Quantum bond vibrations in a C₁₈H₁₄ skeleton with one six-membered ring and two eight-membered rings

In a Su–Schrieffer–Heeger model without Coulomb terms, 18 π electrons in all, each of spin ½, move on 18 carbon atoms, bonded along 1–2–3–4–5–6–7–8–9–10–11–12–1, 5–10, 6–18–17–16–15–14–13–7. The one-electron matrix h has −t on each of the 20 bonds, and each t is the coordinate of its own untruncated oscillator, with the potential (t − 1)²/κ and the quantum ω. In units of an unstrained bond's hopping, κ = 0.5 and ω = 0.2. Enclose the ground energy E, counted from the free oscillators' zero-point energy.

Bounds are rounded outwards (lower ones down, upper ones up), and both terms of a bond's energy are rounded so as to lower it. The tables' gaps come from the printed numbers.

At t = 1, det(x + h) = (x − 1)(x + 1)(x⁸ + x⁷ − 9x⁶ − 6x⁵ + 26x⁴ + 9x³ − 25x² − x + 1)(x⁸ − x⁷ − 9x⁶ + 6x⁵ + 26x⁴ − 9x³ − 25x² + x + 1). The occupied Hückel levels are −2.412, −1.966, −1.708, −1.577, −1.488, −1.271, −1.000, −0.218, −0.190, which give −23.660. A Lewis structure that doubles 1–12, 2–3, 4–5, 6–18, 7–13, 8–9, 10–11, 14–15, 16–17, at t = 1.5, gives E ≤ −9·2.5 = −22.5.

At any geometry the electrons' energy is at least −tr|X|, with X = h − μ, and tr|X| ≤ tr(A + XA⁻¹X)/2 for every matrix A > 0. That is quadratic in the t's, so H lies above a set of softened harmonic oscillators. For μ = 0 and a diagonal A, each atom adds −A/2. A bond gains −ct², with c the mean of 1/A on its two atoms, and its ground energy is −c/(1 − κc) + (ω/2)(√(1 − κc) − 1).
A = 2, as in McClelland's bound, gives E ≥ −18·1 − 20(0.6667 + 0.0134) = −31.602. Better, take A = 1.9 on the 14 atoms with two bonds and 2.3 on the four atoms with three bonds:
eleven bonds of type 2–2: c = 10/19, 1 − κc = 14/19, energy −0.7143 − 0.0142
six bonds of type 2–3: c = 210/437, 1 − κc = 332/437, energy −0.6326 − 0.0129
three bonds of type 3–3: c = 10/23, 1 − κc = 18/23, energy −0.5556 − 0.0116
So E ≥ −(14·1.9 + 4·2.3)/2 − 11·0.7285 − 6·0.6455 − 3·0.5672 = −31.4881.

From above, relaxing the bonds to t = 1 + κp, with p the bond order, moves the levels to −3.08, −2.55, −2.24, −2.06, −1.93, −1.63, −1.31, −0.40, −0.36, at an elastic cost of 3.795. From the unrounded levels, that determinant gives E ≤ −27.349, and mixing in states with one phonon and one electron–hole pair gives E ≤ −27.451 (20 ms). The unrounded levels' HOMO–LUMO gap goes from 0.380 to 0.712. The tables give upper minus lower bound relative to the upper bound's gain over Hückel, here 3.791. The choice A = |X|, with μ at the Fermi level, makes the inequality exact at one geometry. At the relaxed one its diagonal is 1.66, 1.66, 1.69, 1.63, 1.95, 1.95, 1.98, 1.69, 1.69, 1.98, 1.62, 1.69, 1.62, 1.69, 1.66, 1.66, 1.69, 1.63. The first two rows are worked above, and each later bound is a separate certificate with a full matrix A.
A | E ≥ | gap
a number | −31.602 | 109%
by number of bonds | −31.4881 | 106%
|X| with every t ≈ 1.29 | no bound: the oscillators are unstable | undefined
|X| at the relaxed geometry | −27.937 | 13%
optimized (7 ms) | −27.903 | 12%

At the relaxed geometry the comparison potential touches the true one and is convex, so for classical nuclei that geometry is the global minimum (to 10⁻⁶ in energy). The optimized A leaves frequencies of 0.56 to 0.88 times ω. Against the determinant it loses 0.554, 5.8% of that in the potential's minimum and 94.2% in zero-point energy, while the phonon admixture gains 0.102. Uncertified:
bonds | Hückel p | relaxed t | mean t in the lower bound
1–2, 15–16 | 0.71 | 1.41 | 1.37
1–12, 2–3, 14–15, 16–17 | 0.54 | 1.21 | 1.24
3–4, 11–12, 13–14, 17–18 | 0.72 | 1.41 | 1.38
4–5, 6–18 | 0.49 | 1.19 | 1.22
5–6 | 0.62 | 1.33 | 1.30
5–10, 6–7 | 0.43 | 1.24 | 1.23
7–8, 9–10 | 0.65 | 1.34 | 1.31
7–13, 10–11 | 0.48 | 1.19 | 1.22
8–9 | 0.62 | 1.30 | 1.32

one change | range of relaxed t | E ≥, relaxed A | E ≥, optimized A | E ≤ | gap
ω = 0.03 | as above | −27.438 | −27.437 | −27.366 | 1.9%
ω = 0.3 | as above | −28.231 | −28.157 | −27.494 | 17%
ω = 0.5 | as above | −28.819 | −28.630 | −27.569 | 27%
ω = 1 | as above | −30.288 | −29.684 | −27.715 | 49%
κ = 0.1 | 1.04 to 1.07 | −24.534 | −24.529 | −24.411 | 16%
κ = 0.2 | 1.09 to 1.15 | −25.400 | −25.383 | −25.164 | 15%
κ = 0.3 | 1.13 to 1.24 | −26.255 | −26.229 | −25.920 | 14%
κ = 1.2 | 1.35 to 2.08 | −33.747 | −33.722 | −32.986 | 7.9%
κ = 1.5 | 1.41 to 2.38 | −36.252 | −36.228 | −35.418 | 6.9%